Exactly solvable pieces for the spin-1 Heisenberg model on the checkerboard lattice, J = (−1, 1)

Spins 1 sit on the infinite checkerboard lattice (a square lattice with both diagonals in every other square). Its 2D cell has two sites (A1, A2), and A2(1,0) is A2 shifted by (1,0) cells. Each cell's six bonds form two symmetry classes:
class 1, J₁ = −1: A1–A2, A1–A2(1,0), A1–A2(0,1), A1–A2(1,1) (making a connected net)
class 2, J₂ = 1: A1–A1(0,1), A2–A2(1,0) (making chains)
H = Σ J Sᵢ·Sⱼ counts each bond once, with ħ = 1. Bound the ground-state energy per site, e.

Decimal bounds are rounded outwards (lower ones down, upper ones up). Gaps and percentages come from the printed numbers.

Let cₖ be the mean of ⟨S·S⟩ over class k. The classes have 2 and 1 bonds per site, so e = −2c₁ + c₂. An operator inequality on a small piece, averaged over its symmetry copies, constrains c₁ and c₂ in any state. Minimizing e under such constraints gives a lower bound. A piece's sites are numbered as listed, and a sum of spins shares its letter with its quantum number.

Single bonds allow −2 ≤ c₁, c₂ ≤ 1, so e ≥ −4, with the optimum c = (1, −2).

Stars.
(a) On the two-arm star {A1, A1(0,1), A1(0,−1)}, K = S₂+S₃ and T = S₁+K give S₁·K = (1/2)T(T+1) − (1/2)K(K+1) − 1, with minimum −3 at (K, T) = (2, 1) (next −2 at (1, 0), then −1 at (1, 1) and (2, 2)). Its two bonds of class 2 give 2c₂ ≥ −3, which the last optimum's −4 violates.
By c₁ ≤ 1 and (a), e = 2(−c₁) + (1/2)(2c₂) ≥ −2 − 3/2 = −7/2, now at c = (1, −3/2).

Simplices gain nothing, as c = (1, −3/2) still satisfies the one inequality kept for these pieces: 4c₁ + 2c₂ ≥ −4, from equal weights on the tetrahedron {A1, A2, A1(0,−1), A2(1,0)}.

Complete multipartite pieces gain nothing, as c = (1, −3/2) still satisfies both inequalities kept for these pieces: 2c₁ + 2c₂ ≥ −6, from equal weights on the square {A1, A2, A1(0,−1), A2(1,0)} (opposite corners first); and 4c₁ ≥ −6, from equal weights on the square {A1, A1(1,0), A2(1,0), A2(1,1)} (opposite corners first).

Pieces with weighted inner bonds.
(b) On the tetrahedron {A1, A1(0,1), A2(0,1), A2(1,1)}, K = S₁+S₂, L = S₃+S₄ and T = K+L give −3K·L + 2S₃·S₄ + 2S₁·S₂ = −(3/2)T(T+1) + (5/2)L(L+1) + (5/2)K(K+1) − 8, with minimum −8 at (K, L, T) = (0, 0, 0) and (2, 2, 4) (next −7 at (1, 1, 2)). Its bonds 1–3, 1–4, 2–3, 2–4 (class 1) and 1–2, 3–4 (class 2), counted with their weights, give −12c₁ + 4c₂ ≥ −8, which the last optimum's −18 violates.
By (a) and (b), e = (1/6)(2c₂) + (1/6)(−12c₁ + 4c₂) ≥ −1/2 − 4/3 = −11/6, now at c = (1/6, −3/2).

Trial states give upper bounds.
Put all spins up. Then 0 of 4 and 0 of 2 bonds are antiparallel, so c = (1, 1) and e ≤ −1.
Or isolate the bonds {A1, A1(0,1)} and {A2, A2(1,0)}, repeated by (1,1) and (1,−1). Rotation-averaged ground states make all other bonds vanish. So e ≤ (−2 × 2)/4 = −1.

Each row keeps the pieces above it, except in the last column. Gaps run from the exact fractions above to the −1 of the collinear state, relative to its magnitude.
pieces added | inequalities kept for these pieces (the strongest for each left side) | e ≥ | gap | e ≥ from these and single bonds
single bonds | 4 | −4.0000 | 300% | −4.0000
stars | 6 | −3.5000 | 250% | −3.5000
simplices | 1 | −3.5000 | 250% | −4.0000
complete multipartite pieces | 2 | −3.5000 | 250% | −4.0000
pieces with weighted inner bonds | 43 | −1.8334 | 83% | −1.9048
The last column also rests on:
  6c₁ + 5c₂ ≥ −8, from weights 2 (1–2, 1–3, 1–4, 1–5) and 1 (3–4, 3–5, 4–5) on the 5-site piece {A1, A1(0,1), A2, A1(0,−1), A2(1,0)}
  for pieces with weighted inner bonds, e = (4/21)(−12c₁ + 4c₂) + (1/21)(6c₁ + 5c₂) ≥ −32/21 − 8/21 = −40/21
Of the inequalities kept in all rows together, 46 aren't printed above, as no bound in the table needs them.

So −1.8334 ≤ e ≤ −1.0000. The collinear state leaves slack 5 in (a) and 0 in (b). Multiplied by 1/6 and 1/6, that is 100% and 0% of the gap of 5/6. With e ≤ −1, single bonds and the lettered inequalities force c₁ ≥ −0.250; c₂ ≥ −1.500.

Varying J₂ alone needs no new inequality. The bound is then a broken line:
J₂ | optimal c | e ≥
0 to 2/3 | (1, 1) | −2 + J₂
2/3 to 2 | (1/6, −3/2) | −1/3 − (3/2)J₂
From J₂ = 0 to 2/3 the bound equals the energy of the collinear state, which is therefore a ground state there.